Weighted cluster bounds for the t–Jz model on the dimerized chain at n = 7/8

Spin-½ electrons move on an infinite one-dimensional lattice with sites A and B in each cell, and the operators c are projected so that no site is doubly occupied. Each cell's bonds, with the far end's cell offset in brackets, are of two types:
  α (strong): A–B, with t = 1, Jz = 1
  β (weak): B–A(1), with t = 0.8, Jz = 0.64
Each site has two bonds.

  H = Σ_bonds [−t T_ij + Jz(Sᶻ_i Sᶻ_j − (1/4) n_i n_j)],

with T_ij = Σ_σ (c†_iσ c_jσ + h.c.), n_i = n_i↑ + n_i↓ and S_i the spin at i. There are n = 7/8 electrons per site, or 7/4 per cell, with any magnetization, and e is the ground-state energy per site. How well do clusters of 2 to 10 sites bound e from below?

Bounds are rounded outwards (lower ones down, upper ones up), and a tiny safety margin can shift even round values. Gaps and percentages come from the printed numbers.

Single bonds. Sharing each site's terms equally among its bonds writes H − μ Σ n_i, with μ = 1, as a sum of two-site operators h.
  α, 1 per cell: h = −T_12 + Sᶻ_1 Sᶻ_2 − 0.25 n_1 n_2 − 0.5(n_1 + n_2). With N = 0 to 2 electrons the lowest levels are 0, −1.5 and −1.5.
  β, 1 per cell: h = −0.8 T_12 + 0.64 Sᶻ_1 Sᶻ_2 − 0.16 n_1 n_2 − 0.5(n_1 + n_2). The levels are 0, −1.3 and −1.32.
A cell has ⟨Σ n_i⟩ = 1.75, so e ≥ [−1.5 − 1.32 + 1 × 1.75]/2 = −0.5350.

Upper bounds come from trial states. Uncorrelated sites, filled at random, have energy about −0.15695. A Fermi sea with one fixed spin direction on each site in a quadrupled cell (a net spin of 0.06 per site, densities that differ by up to 0.57 on equivalent sites) gives e ≤ −0.44530. Matrix-product states of bond dimension 16 and 40 give e ≤ −0.52720 and −0.52721. A gap is the distance from a lower bound to −0.52721, relative to the energy −0.15695 + 0.52721 = 0.37026 gained over the uncorrelated sites.

Anderson's clusters. Averaging a ground state over the lattice's symmetries keeps its energy and gives equivalent terms equal means. All sites are equivalent. So if a cluster operator h has the same total coefficient, for each type of term, as one cell of H − μ Σ n_i, then 2e − 1.75μ = ⟨h⟩, which is at least the lowest level λ of h over all sectors of particle number and Sᶻ. Each bound has its own best μ, and a cluster's means refer to a mixture of the lowest states of h with the right density. The table gives the lower bound on e when each total is shared equally, and when the shares are optimized. Sites are named by position, so B1 is site B of cell 1.
row | sites | bonds | largest sector | equal weights | optimized | gap | seconds
(a) | A0 B0 A1 | 1α 1β | 6 | −0.53651 | −0.53251 | 1.4% | <0.1
(b) | A0 B0 A1 B1 | 2α 1β | 12 | −0.54616 | −0.53251 | 1.4% | <0.1
(c) | A0 B0 A1 B1 A2 | 2α 2β | 30 | −0.53867 | −0.53251 | 1.4% | 0.2
(d) | A0 B0 A1 B1 A2 B2 | 3α 2β | 90 | −0.54185 | −0.53251 | 1.4% | 0.2
(e) | A0 B0 A1 B1 A2 B2 A3 | 3α 3β | 210 | −0.53888 | −0.53251 | 1.4% | 0.5
(f) | A0 B0 A1 B1 A2 B2 A3 B3 | 4α 3β | 560 | −0.54033 | −0.53251 | 1.4% | 0.9
(g) | A0 B0 A1 B1 A2 B2 A3 B3 A4 | 4α 4β | 1680 | −0.53571 | −0.53066 | 0.93% | 5
(h) | A0 B0 A1 B1 A2 B2 A3 B3 A4 B4 | 5α 4β | 4200 | −0.53481 | −0.52962 | 0.65% | 12
With equal weights (b), (c), (d), (e) and (f) each lose to some smaller cluster. Optimized, (a) with 3 sites beats every equal-weight row.

Number the sites as listed, from 1. Row (a) has bonds α 12, β 23. In its certificate, at μ = 0.98, h is the sum over rows of the coefficient times the average of the operators.
operators | equal share | mean at equal shares (uncertified) | optimized coefficient, rounded
n_i, total −1.96:
  n_1 | 1/3 | 0.89 | −0.5
  n_2 | 1/3 | 0.84 | −0.98
  n_3 | 1/3 | 0.90 | −0.48
The terms that leave no choice add −T_12 − 0.8 T_23 + Sᶻ_1 Sᶻ_2 − 0.25 n_1 n_2 + 0.64 Sᶻ_2 Sᶻ_3 − 0.16 n_2 n_3.
With 0, 1, 2, … electrons the lowest levels are about 0.00, −2.04, −2.780, −2.780. The proved minimum gives e ≥ [−2.78001 + 0.98 × 1.75]/2 ≥ −0.53251. Equal weights let ⟨n_3⟩ exceed ⟨n_2⟩ by 0.06, and the optimum brings both to about 0.88.

Reweighting (a) gains 0.00400, or 43% of its gap at equal weights.

The gap 0.00530 of (a) splits among the terms of H by the difference of their uncertified means:
term | coefficient per site | mean in the bound | in the best trial state | part of the gap
T_ij on α bonds | −0.5 | 0.25000 | 0.24479 | 0.0026
T_ij on β bonds | −0.4 | 0.25000 | 0.24214 | 0.0031
Sᶻ_i Sᶻ_j on α bonds | 0.5 | −0.18750 | −0.18774 | −0.0001
n_i n_j on α bonds | −0.125 | 0.75000 | 0.75097 | −0.0001
Sᶻ_i Sᶻ_j on β bonds | 0.32 | −0.18750 | −0.18784 | −0.0001
n_i n_j on β bonds | −0.08 | 0.75000 | 0.75136 | −0.0001

Result: −0.52962 ≤ e ≤ −0.52721, a gap of 0.65%. The lower bound comes from row (h), by a separate certificate that is not shown. The best mean-field energy found, −0.44530, is too high by 0.08191 to 0.08432.